Certified bond orders and charges of 1,8-naphthyridine in the Hubbard model

The molecule is C₈H₆N₂, with the SMILES c1cnc2ncccc2c1. Its 10 heavy atoms, numbered in that order, have one π orbital each, and the 11 bonds are 1–2–…–10, 1–10 and 4–9. The Hamiltonian is H = −t Σ hᵢⱼ + Σ εᵢnᵢ + U Σ nᵢ↑nᵢ↓, where hᵢⱼ = Σσ (c†ᵢσ cⱼσ + h.c.) hops along a bond. Here t = 1 and U = 4, so energies are in units of t. The site energy εᵢ is −0.5 on nitrogens 3 and 5, and 0 elsewhere.

Consider the lowest state of this finite lattice model with 10 π electrons and total spin S = Sᶻ = 0, or the equal mixture if there are several. We bound its expectation values of 12 local operators X, such as h₂₃, n₃, n₂↑n₂↓ and S₁·S₁₀. A bond's order is ⟨hᵢⱼ⟩/2.

Bounds are rounded outwards (lower ones down, upper ones up). Ratios and percentages come from the printed numbers.

The Hückel levels are −2.416, −1.712, −1.459, −1, −0.812, 0.460, 1, 1.145, 1.565 and 2.230, so 10 free electrons close a shell below a gap of 1.272. Atom by atom, the frontier orbitals are (0.33, −0.14, −0.45, 0, 0.45, 0.14, −0.33, −0.41, 0, 0.41) at −0.812 and (0.21, 0.35, −0.37, 0, 0.37, −0.35, −0.21, 0.45, 0, −0.45) at 0.460. A Lanczos vector of spin 0 over 63,504 determinants shows that the lowest singlet has ⟨H⟩ ≤ −7.4055, against −6.1371 for the best determinant found, a correlation energy of 1.2684. So that singlet's ⟨X⟩ lies between the least and greatest values over all moments that obey its ceiling on ⟨H⟩, make ⟨A†B⟩ a positive semidefinite matrix, and have ⟨A†Z⟩ = 0 for Z = Σnᵢ − 10 and the total Sᶻ and S⁺. They are also invariant under spin rotations and the symmetry (1↔7, 2↔6, 3↔5, 8↔10). A and B run over 1, cᵢσ, nᵢ, nᵢ↑nᵢ↓, cᵢ↑cᵢ↓ and the spins Sᵢ and the families below, together with adjoints, spin-rotated images and i ↔ j.

level | added | moments | ⟨H⟩ ≥ | room under the ceiling | room/correlation energy | seconds for all X
1 | nᵢ↓cᵢ↑ on the 10 atoms | 254 | −8.3087 | 0.9032 | 71% | 3.6
2 | Sᶻᵢcⱼ↑ + S⁻ᵢcⱼ↓ on the 11 bonds | 539 | −7.8293 | 0.4238 | 33% | 11
3 | Sᶻᵢcₖ↑ + S⁻ᵢcₖ↓ on the 14 pairs i, k two bonds apart; c†ⱼ↓cᵢ↑cᵢ↓ on the 11 bonds | 1792 | −7.6792 | 0.2737 | 22% | 150
4 | stationarity conditions, ⟨[H, A†B]⟩ = 0, true of any eigenstate, for A and B of the form cᵢ↑ or nᵢ↓cᵢ↑ | 1847 | −7.6714 | 0.2659 | 21% | 200

Each end of each interval on ⟨X⟩ has its own verified certificate.

X | free electrons | level 1 | level 2 | level 3 | level 4 | symmetry-averaged trial state
h₁₂ | 1.222 | [0.14, 1.71] | [0.42, 1.51] | [0.520, 1.399] | [0.608, 1.249] | 0.949
h₁,₁₀ | 1.439 | [0.17, 1.74] | [0.51, 1.59] | [0.670, 1.517] | [0.773, 1.359] | 1.151
h₂₃ | 1.401 | [0.18, 1.74] | [0.52, 1.59] | [0.673, 1.518] | [0.777, 1.362] | 1.154
h₃₄ | 1.096 | [0.13, 1.39] | [0.40, 1.29] | [0.522, 1.231] | [0.606, 1.111] | 0.887
h₈₉ | 1.108 | [0.13, 1.39] | [0.40, 1.29] | [0.520, 1.229] | [0.603, 1.109] | 0.885
h₂₃ − h₈₉ | 0.293 | [−0.93, 1.22] | [−0.56, 0.94] | [−0.382, 0.813] | [−0.205, 0.637] | 0.269
n₃ | 1.226 | [0.75, 1.37] | [0.84, 1.27] | [0.885, 1.222] | [0.978, 1.130] | 1.048
n₄ | 0.912 | [0.50, 1.45] | [0.65, 1.31] | [0.722, 1.235] | [0.865, 1.093] | 0.978
n₂↑n₂↓ | 0.195 | [0.00, 0.33] | [0.01, 0.25] | [0.024, 0.214] | [0.061, 0.154] | 0.101
n₃↑n₃↓ | 0.376 | [0.00, 0.39] | [0.02, 0.31] | [0.038, 0.271] | [0.080, 0.207] | 0.136
S₁·S₁₀ | −0.194 | [−0.72, 0.72] | [−0.60, −0.06] | [−0.549, −0.139] | [−0.516, −0.164] | −0.385
S₃·S₄ | −0.113 | [−0.72, 0.72] | [−0.49, 0.03] | [−0.391, −0.037] | [−0.364, −0.052] | −0.220

Level 4 proves that the interaction lowers ⟨n₂↑n₂↓⟩. No level proves that bond 2–3 has a higher order than 8–9, that the interaction lowers ⟨S₁·S₁₀⟩, that atom 3 has a negative π charge or that atom 4 has a positive π charge, as in the trial state. Subtracting level 4's intervals of h₂₃ and h₈₉ would give [−0.332, 0.759], 1.30 times as wide as bounding the difference itself. Stationarity narrows the intervals by 12% for S₃·S₄ up to 56% for n₄.

A worse trial state raises the ceiling. At level 3 the interval for h₈₉ then grows like this:

ceiling raised by | room | interval | width/√room
0 | 0.2737 | [0.520, 1.229] | 1.4
0.3 | 0.5737 | [0.318, 1.322] | 1.3
0.8 | 1.0737 | [0.063, 1.391] | 1.3
4 | 4.2737 | [−0.984, 1.415] | 1.2

From the first row to the third, the width goes as the room to the power 0.46, near the ½ expected if the least energy at fixed ⟨X⟩ is quadratic in ⟨X⟩.